8 to 28 fermions held together by anharmonic springs in two dimensions

N identical fermions move in the two-dimensional continuum at zero total momentum, with H = Σpᵢ²/2m + Σv(rᵢⱼ) over all pairs and v(r) = r² + r⁴. Units are ħ = m = 1. They have four spin states. Bound the bottom E of the spectrum when these hold 2 + 2 + 2 + 2, 5 + 3 + 1 + 1, 8 + 8 + 2 + 1 or 15 + 9 + 3 + 1 particles.

Bounds are rounded outwards (lower ones down, upper ones up), with each boson energy in the summary rounded up. Gaps come from the printed numbers.

Pairs. At zero total momentum H is the sum over pairs of ap² + v with a = 2/N (Hall–Post), so an even pair is above that operator's lowest even level, and an odd pair above its lowest odd one. Even pairs outnumber odd ones by at most Σ(column − row) over the Young diagram whose columns are the spin populations.
Stars. H is also half the sum, over each choice of a central particle, of the others moving independently around it in ap² + v with a = 1/(N − 1) (Lévy-Leblond). They must fill its levels by Pauli's rule. Let Fₙ be the sum of the lowest n states; labels such as 1p count the levels within a partial wave. A spin state with n particles then contributes [(N − n)Fₙ + nFₙ₋₁]/2.
Upper bounds come from determinants of oscillator orbitals, the lowest being exp(−r²/2s), filled in the order x, y, xx, xy, …. With Q quanta, their internal kinetic energy is (Q + (N − 1))/2s, and their potential energy is a sum of Talmi integrals Iₖ, the means of v in the densities r²ᵏ exp(−r²/2s). As v is convex in r², any tangent α + λr² lies below it, and that solvable problem bounds E from the same side (envelope theory).

N = 2 + 2 + 2 + 2. At a = 1/4 the even and odd levels are at least 1.299 and 2.795. The diagram gives 8, so at least 10 of the 28 pairs are odd, and E ≥ 18 × 1.299 + 10 × 2.795 ≥ 51.33. At a = 1/7 the lowest states are at or above 0.940 (1s) and 2.008 (1p ×2), so E ≥ 12 F₂ + 4 F₁ = 12 × 2.948 + 4 × 0.940 ≥ 39.13. The determinant has Q = 4 and ⟨H⟩ = 5.5/s + (33/2)I₀ + 7I₁ + (9/2)I₂. At s = 0.15, I₀, I₁, … ≈ 0.4800, 1.140, 1.980, so ⟨H⟩ ≈ 36.67 + 24.81 and E ≤ 61.48. The tangent at r = 0.737 has α ≈ −0.29503 and λ ≈ 2.0863, so E ≥ 28α + 11√(16λ) ≥ 55.29.

N = 5 + 3 + 1 + 1. At a = 1/5 the even and odd levels are at least 1.141 and 2.448. The diagram gives −5, so at least 25 of the 45 pairs are odd, and E ≥ 20 × 1.141 + 25 × 2.448 ≥ 84.0. At a = 1/9 the lowest states are at or above 0.815 (1s), 1.734 (1p ×2) and 2.737 (1d ×2), so E ≥ 2.5 F₅ + 2.5 F₄ + 3.5 F₃ + 1.5 F₂ + 9 F₁ = 2.5 × 9.757 + 2.5 × 7.020 + 3.5 × 4.283 + 1.5 × 2.549 + 9 × 0.815 ≥ 68.0. The determinant has Q = 8 and ⟨H⟩ = 8.5/s + (69/4)I₀ + (89/4)I₁ − (5/4)I₂ + (27/4)I₃. At s = 0.133, I₀, I₁, … ≈ 0.4075, 0.9565, 1.647, 2.479, so ⟨H⟩ ≈ 63.9 + 43.0 and E ≤ 106.9. The tangent at r = 0.76 has α ≈ −0.3336 and λ ≈ 2.155, so E ≥ 45α + 17√(20λ) ≥ 96.5.

N = 8 + 8 + 2 + 1. At a = 2/19 the even and odd levels are at least 0.790 and 1.681. The diagram gives −42, so on average at least 106.5 of the 171 pairs are odd, and E ≥ 64.5 × 0.790 + 106.5 × 1.681 ≥ 229.9. At a = 1/18 the lowest states are at or above 0.552 (1s), 1.163 (1p ×2), 1.824 (1d ×2), 1.878 (2s) and 2.525 (1f ×2), so E ≥ 11 F₈ + 8 F₇ + 8.5 F₂ + 10 F₁ = 11 × 13.454 + 8 × 10.929 + 8.5 × 1.715 + 10 × 0.552 ≥ 255.5. The determinant has Q = 29 and ⟨H⟩ = 23.5/s + ⟨V⟩. At s = 0.0968, ⟨H⟩ ≈ 242.8 + 164.6 and E ≤ 407.4. The tangent at r = 0.76 has α ≈ −0.3336 and λ ≈ 2.155, so E ≥ 171α + 47√(38λ) ≥ 368.2.

N = 15 + 9 + 3 + 1. At a = 1/14 the even and odd levels are at least 0.635 and 1.343. The diagram gives −126, so at least 252 of the 378 pairs are odd, and E ≥ 126 × 0.635 + 252 × 1.343 ≥ 418.4. At a = 1/27 the lowest states are at or above 0.440 (1s), 0.924 (1p ×2), 1.443 (1d ×2), 1.482 (2s), 1.993 (1f ×2), 2.062 (2p ×2), 2.569 (1g ×2), 2.663 (2d ×2) and 2.695 (3s), so E ≥ 6.5 F₁₅ + 7.5 F₁₄ + 9.5 F₉ + 4.5 F₈ + 12.5 F₃ + 1.5 F₂ + 13.5 F₁ = 6.5 × 27.925 + 7.5 × 25.230 + 9.5 × 12.704 + 4.5 × 10.642 + 12.5 × 2.288 + 1.5 × 1.364 + 13.5 × 0.440 ≥ 575.9. The determinant has Q = 59 and ⟨H⟩ = 43/s + ⟨V⟩. At s = 0.0798, ⟨H⟩ ≈ 538.85 + 365.41 and E ≤ 904.3. The tangent at r = 0.761 has α ≈ −0.3354 and λ ≈ 2.158, so E ≥ 378α + 86√(56λ) ≥ 818.6.

Summary. The first bound puts every pair in the even level. The gap is between the best lower bound and the upper one, relative to the trial state's kinetic energy.
N | no Pauli rule | parity | stars | envelope | upper bound | gap
2 + 2 + 2 + 2 | 36.37 | 51.33 | 39.13 | 55.29 | 61.48 | 17% (envelope)
5 + 3 + 1 + 1 | 51.3 | 84.0 | 68.0 | 96.5 | 106.9 | 16% (envelope)
8 + 8 + 2 + 1 | 135.0 | 229.9 | 255.5 | 368.2 | 407.4 | 16% (envelope)
15 + 9 + 3 + 1 | 240.0 | 418.4 | 575.9 | 818.6 | 904.3 | 16% (envelope)
Subtracting the energy of a Gaussian state of as many bosons proves that antisymmetry costs at least 55.29 − 36.56 = 18.73 for N = 8, 96.5 − 51.6 = 44.9 for N = 10, 368.2 − 135.7 = 232.5 for N = 19 and 818.6 − 240.9 = 577.7 for N = 28.